Bounds on the magnetization curve of the mixed-spin (1/2, 1) Heisenberg antiferromagnet on a modulated body-centred cubic lattice, J = (1/4, 3/4, 1)

Spins 1/2 (A sites) and 1 (B sites) sit on an infinite body-centred cubic lattice with a periodic pattern of couplings. Its 3D cell has three sites (A1, A2, B), and B(0,1,0) is B shifted by (0,1,0) cells. Each cell's twelve bonds form three symmetry classes:
class 1, J₁ = 1/4: A1–B, A1–B(0,1,0), A2–B, A2–B(0,1,0) (making one-dimensional strands)
class 2, J₂ = 3/4: A1–A2(0,0,−1), A1–A2(1,0,−1), A1–A2(0,1,−1), A1–A2(1,1,−1) (making sheets)
class 3, J₃ = 1: A1–B(1,0,0), A1–B(1,1,0), A2–B(1,0,0), A2–B(1,1,0) (making one-dimensional strands)
H = Σ J Sᵢ·Sⱼ − h Σ Sᶻᵢ counts each bond once, with ħ = 1. Bound the ground-state energy per site e at every h ≥ 0, and the field h* at which all spins become polarized.

Decimal bounds and ranges are rounded outwards (lower ends down, upper ends up). Gaps and the trial energy's size come from the rounded bounds.

Let c₁, c₂, c₃ be the mean of ⟨S·S⟩ over each class, and m that of ⟨Sᶻ⟩, which by site letter is m = (2/3)m(A) + (1/3)m(B). Then e = (1/3)c₁ + c₂ + (4/3)c₃ − hm. A piece with total spin T has Tᶻ ≤ T, so any rising line under its levels, plotted against T, is an operator inequality in Tᶻ. Averaged over the piece's symmetry copies, it holds for these means in any state. S₁, S₂, … are a piece's spins as listed, and a sum of spins shares its letter with its quantum number.

The bond A1–B has levels −1, 1/2 at T = 1/2, 3/2, so c₁ ≥ max[−1, (3/2)m(A) + (3/2)m(B) − 7/4].
The bond A1–A2(0,0,−1) has levels −3/4, 1/4 at T = 0, 1, so c₂ ≥ max[−3/4, 2m(A) − 3/4].
The bond A1–B(1,0,0) likewise gives c₃ ≥ max[−1, (3/2)m(A) + (3/2)m(B) − 7/4].
(a) On the complete bipartite graph of 2 + 3 sites {A1, B(1,1,−1), A2(0,0,−1), A2(1,0,−1), A2(0,1,−1)}, K = S₁+S₂, L = S₃+S₄+S₅ and T = K+L give K·L = (1/2)T(T+1) − (1/2)L(L+1) − (1/2)K(K+1). Its lowest level for each T is −15/4, −11/4, −3/4, 9/4 at T = 0, 1, 2, 3, and Tᶻ averages to 4m(A) + m(B). So
  c₁ + 3c₂ + 2c₃ ≥ max[−15/4, 4m(A) + m(B) − 15/4, 8m(A) + 2m(B) − 19/4, 12m(A) + 3m(B) − 27/4].
(b) On the square {A1, A2, B(1,0,0), B(1,1,0)} (opposite corners first), K = S₁+S₂, L = S₃+S₄ and T = K+L give K·L = (1/2)T(T+1) − (1/2)L(L+1) − (1/2)K(K+1). Its lowest level for each T is −2, −3, −1, 2 at T = 0, 1, 2, 3, and Tᶻ averages to 2m(A) + 2m(B). So
  4c₃ ≥ max[−3, 4m(A) + 4m(B) − 5, 6m(A) + 6m(B) − 7].
(c) On the six-arm star {A1, A2(0,0,−1), A2(1,0,−1), A2(0,1,−1), A2(1,1,−1), B(1,0,0), B(1,1,0)}, K = S₂+…+S₇ and T = S₁+K give S₁·K = (1/2)T(T+1) − (1/2)K(K+1) − 3/8. Its lowest level for each T is −1, −3/2, −2, −5/2, 2 at T = 1/2, 3/2, 5/2, 7/2, 9/2, and Tᶻ averages to 5m(A) + 2m(B). So
  4c₂ + 2c₃ ≥ max[−5/2, (45/2)m(A) + 9m(B) − 73/4].
(d) On the eight-arm star {A1, A2(0,0,−1), A2(1,0,−1), A2(0,1,−1), A2(1,1,−1), B, B(1,0,0), B(0,1,0), B(1,1,0)}, K = S₂+…+S₉ and T = S₁+K give S₁·K = (1/2)T(T+1) − (1/2)K(K+1) − 3/8. Its lowest level for each T is −1, −3/2, −2, −5/2, −3, −7/2, 3 at T = 1/2, 3/2, 5/2, 7/2, 9/2, 11/2, 13/2, and Tᶻ averages to 5m(A) + 4m(B). So
  2c₁ + 4c₂ + 2c₃ ≥ max[−7/2, (65/2)m(A) + 26m(B) − 157/4].

Minimizing e under these, with c₁ ≤ 1/2, c₂ ≤ 1/4, c₃ ≤ 1/2, |m(A)| ≤ 1/2 and |m(B)| ≤ 1, gives a broken line:
h | optimal c₁, c₂, c₃ | optimal m(A), m(B) | e ≥
0 to 10/3 | −1/2, −1/4, −3/4 | 1/6, 1/3 | −17/12 − (2/9)h
10/3 to 4 | −1/2, −5/12, −5/12 | 1/12, 3/4 | −41/36 − (11/36)h
4 to 126/25 | −1/4, −1/2, −1/4 | 1/12, 11/12 | −11/12 − (13/36)h
126/25 to 11/2 | −11/92, −13/23, −11/92 | 2/23, 1 | −211/276 − (9/23)h
11/2 to 6 | −1/10, −11/20, −1/10 | 1/10, 1 | −43/60 − (2/5)h
6 to 7 | −1/10, −3/20, −1/10 | 3/10, 4/5 | −19/60 − (7/15)h
above 7 | 1/2, 1/4, 1/2 | 1/2, 1 | 13/12 − (2/3)h
As e is concave in h, and its slope is at least −2/3, only the corners need proof, each by a positive combination of the inequalities. For example:
  h = 0: e = (5/6)c₃ + (1/6)(2c₂ + c₃) + (1/3)(c₁ + 2c₂ + c₃) ≥ −5/8 − 5/24 − 7/12 = −17/12
  h = 126/25: e = (2/75)(2c₁ − 3m(A) − 3m(B)) + (26/75)(2c₃ − 3m(A) − 3m(B)) + (7/25)(c₁ + 3c₂ + 2c₃ − 8m(A) − 2m(B)) + (2/25)(2c₂ + c₃) ≥ −7/75 − 91/75 − 133/100 − 1/10 = −821/300
  h = 7: e = (1/9)(2c₁ − 3m(A) − 3m(B)) + (2/3)(c₂ − 2m(A)) + (5/9)(2c₃ − 3m(A) − 3m(B)) + (1/9)(c₁ + 3c₂ + 2c₃ − 12m(A) − 3m(B)) ≥ −7/18 − 1/2 − 35/18 − 3/4 = −43/12

Trial states give upper bounds. In the cone state the spins have azimuth 0° at A1, 0° at A2, 180° at B, advancing by 0°, 0° and 180° per cell along the axes, and one polar angle θ. So e ≤ −(13/12) sin²θ + (13/12) cos²θ − (2/3)h cos θ, which is least at cos θ = (2/13)h, up to 1.
State 1 has all spins up: c₁ = 1/2, c₂ = 1/4, c₃ = 1/2 and m = 2/3, so e ≤ 13/12 − (2/3)h.

The pieces are added one at a time below. Gaps are relative to 1.083, the size of the trial energy at h = 0. The last column is what the inequalities allow once e is at most the trial energy, before that is rounded.
h | e ≥ from bonds | with (a) | with (b) | with (c) | with (d) | e ≤ | gap | m over its saturated value
0 | −2.417 | −1.917 | −1.750 | −1.584 | −1.417 | −1.083 (cone) | 31% | ≤ 0.48
1 | −2.584 | −2.028 | −1.862 | −1.750 | −1.639 | −1.134 (cone) | 47% | ≤ 0.60
2 | −2.750 | −2.139 | −1.973 | −1.917 | −1.862 | −1.288 (cone) | 53% | ≤ 0.69
3 | −2.917 | −2.250 | −2.084 | −2.084 | −2.084 | −1.544 (cone) | 50% | 0.06 to 0.77
4 | −3.084 | −2.473 | −2.417 | −2.362 | −2.362 | −1.903 (cone) | 42% | 0.18 to 0.84
5 | −3.250 | −2.750 | −2.750 | −2.723 | −2.723 | −2.365 (cone) | 33% | 0.28 to 0.92
6 | −3.417 | −3.117 | −3.117 | −3.117 | −3.117 | −2.929 (cone) | 17% | 0.43 to 0.99

Above h = 7 the lower bound equals the polarized state's energy, so h* ≤ 7. The cone is lower than that state up to h = 13/2. Small tilts εu, with u = 5, 5, −3 on A1, A2, B and reversed with each step along the third axis, do better. As Σ(uᵢ − uⱼ)² is 256, 400 and 256 by class, they change a cell's energy by ε²/2 times hΣSᵢuᵢ² − ΣJSᵢSⱼ(uᵢ − uⱼ)² = 34h − 235, which is negative for h < 235/34. So 6.911 ≤ h* ≤ 7.000.